8 + 4 unequal charges on the sphere S³ with the Coulomb repulsion 1/r

12 classical particles lie on the unit sphere in ℝ⁴: 8 of kind A with charge q = 1 and 4 of kind B with charge q = 2. A pair at chord distance r has the energy qq′ times 1/r. Enclose the lowest total energy E₀.

Bounds are rounded outwards (lower ones down, upper ones up). Unless stated otherwise, gaps come from the printed bounds.

With t = x·y = 1 − r²/2, two unit charges have f(t) = 1/(2 − 2t)^(1/2). The zonal polynomials of S³ are P₁ = t, P₂ = (4t² − 1)/3, P₃ = 2t³ − t, P₄ = (16t⁴ − 12t² + 1)/5, … By the addition theorem, Σ_ij z_i z_j P_k(t_ij) ≥ 0 for any weights z.

First take z = q. Then any h = Σ c_k P_k ≤ f with c₁, c₂, … ≥ 0 gives E₀ ≥ [256c₀ − 24h(1)]/2, as Σq = 16 and Σq² = 24. That is the Delsarte–Yudin problem for M = 32/3 ≈ 10.667 equal particles. If their low multipoles vanished, a particle's partners would have Σ t^j = M⟨t^j⟩ − 1, with the uniform average ⟨t^j⟩, that is −1, 1.6667, −1, 0.3333, … The best h of degree m touches f at the nodes t of their Gauss or Radau rule, with weights w, and proves 12 Σ w f. The table uses the unrounded t and w.
m | t (w) | f(t) | lower bound
1 | −3/29 (9.67) | 0.6731 | 78.08
2 | −1 (1.62), 1/13 (8.05) | 0.5000, 0.7360 | 80.78
3 | −0.698 (3.03), 0.169 (6.63) | 0.5427, 0.7755 | 81.477

A single h touches f at the same t for all pairs, whatever their charges. Instead give pairs of the kinds a and b their own h_ab = c_ab + Σ G_k[a, b] P_k ≤ f. If the matrices G_k are positive semidefinite, each multipole term T_k = ½ Σ_ij q_i q_j G_k[a_i, a_j] P_k(t_ij) is nonnegative, and E is a constant plus Σ_pairs qq′(f − h_ab) + Σ T_k. A certificate of degree 3, checked in interval arithmetic, is
h_AA = 0.78415 + 0.4666 P₁ + 0.2582 P₂ + 0.1005 P₃
h_AB = 0.77275 + 0.422 P₁ + 0.2005 P₂ + 0.0579 P₃
h_BB = 0.75886 + 0.3817 P₁ + 0.1557 P₂ + 0.0334 P₃
The G_k pass an exact positivity test, with determinants 1.7×10⁻⁵, 1.5×10⁻⁶, 4.3×10⁻⁶. The constant is qq′c_ab for each pair, less ½q² Σ_k G_k[a, a] for each particle:
E₀ ≥ 28 × 0.78415 + 64 × 0.77275 + 24 × 0.75886 − 4 × 0.8253 − 8 × 0.5708 = 81.75724.

Semidefinite programs give the best certificates. The middle columns are the dual optimum's nearest shell with at least 0.05 partners, as t (partners), and are uncertified.
degree | A around A | A around B | B around B | lower bound | seconds
1 | −0.034 (7) | −0.105 (8) | −0.179 (3) | 78.15 | 0.06
2 | 0.189 (6.21) | 0.073 (6.05) | −0.058 (3) | 80.921 | 0.1
3 | 0.363 (3.62) | 0.156 (6.25) | −0.057 (2.13) | 81.759 | 0.1
4 | 0.354 (3.93) | 0.16 (5.81) | −0.046 (2.38) | 81.760 | 0.2
7 | 0.354 (3.93) | 0.16 (5.81) | −0.046 (2.38) | 81.760 | 0.3
14 | 0.354 (3.93) | 0.16 (5.81) | −0.046 (2.38) | 81.760 | 0.4

The best of 800 numerical descents has its nearest pairs in these ranges (up to four in a row).
pairs | t (partners) | energy of all such pairs
A around A | 0.47 (0.5), 0.41 to 0.36 (2.75), 0.1 to 0.09 (0.5), −0.08 (0.25) | 20.7493
A around B | 0.32 to 0.3 (0.5), 0.23 to 0.04 (5), −0.17 (0.5), −0.69 to −0.73 (1) | 45.3975
B around B | 0.004 to −0.04 (1.5), −0.15 (1), −0.87 (0.5) | 15.7187
So 81.760 ≤ E₀ ≤ 81.866. Relative to the correlation energy (the 16.60 saved over random positions), the gap is 2.3% with a single h of degree 3, and with matrices 22% at degree 1, 5.7% at 2, 0.64% at 3, 0.64% at 4, 0.64% at 7 and 0.64% at 14.

From unrounded values, the last gap comes from f − h on AA pairs (41%), f − h on AB pairs (40%), T₃ (8%), T₄ (4%) and other terms, each no larger (7% in all). In the degree-14 certificate, the top eigenvectors of G₁, G₂, …, times the charges, weight a B 1.81, 1.54, 1.11 times as much as an A, against the charge ratio 2.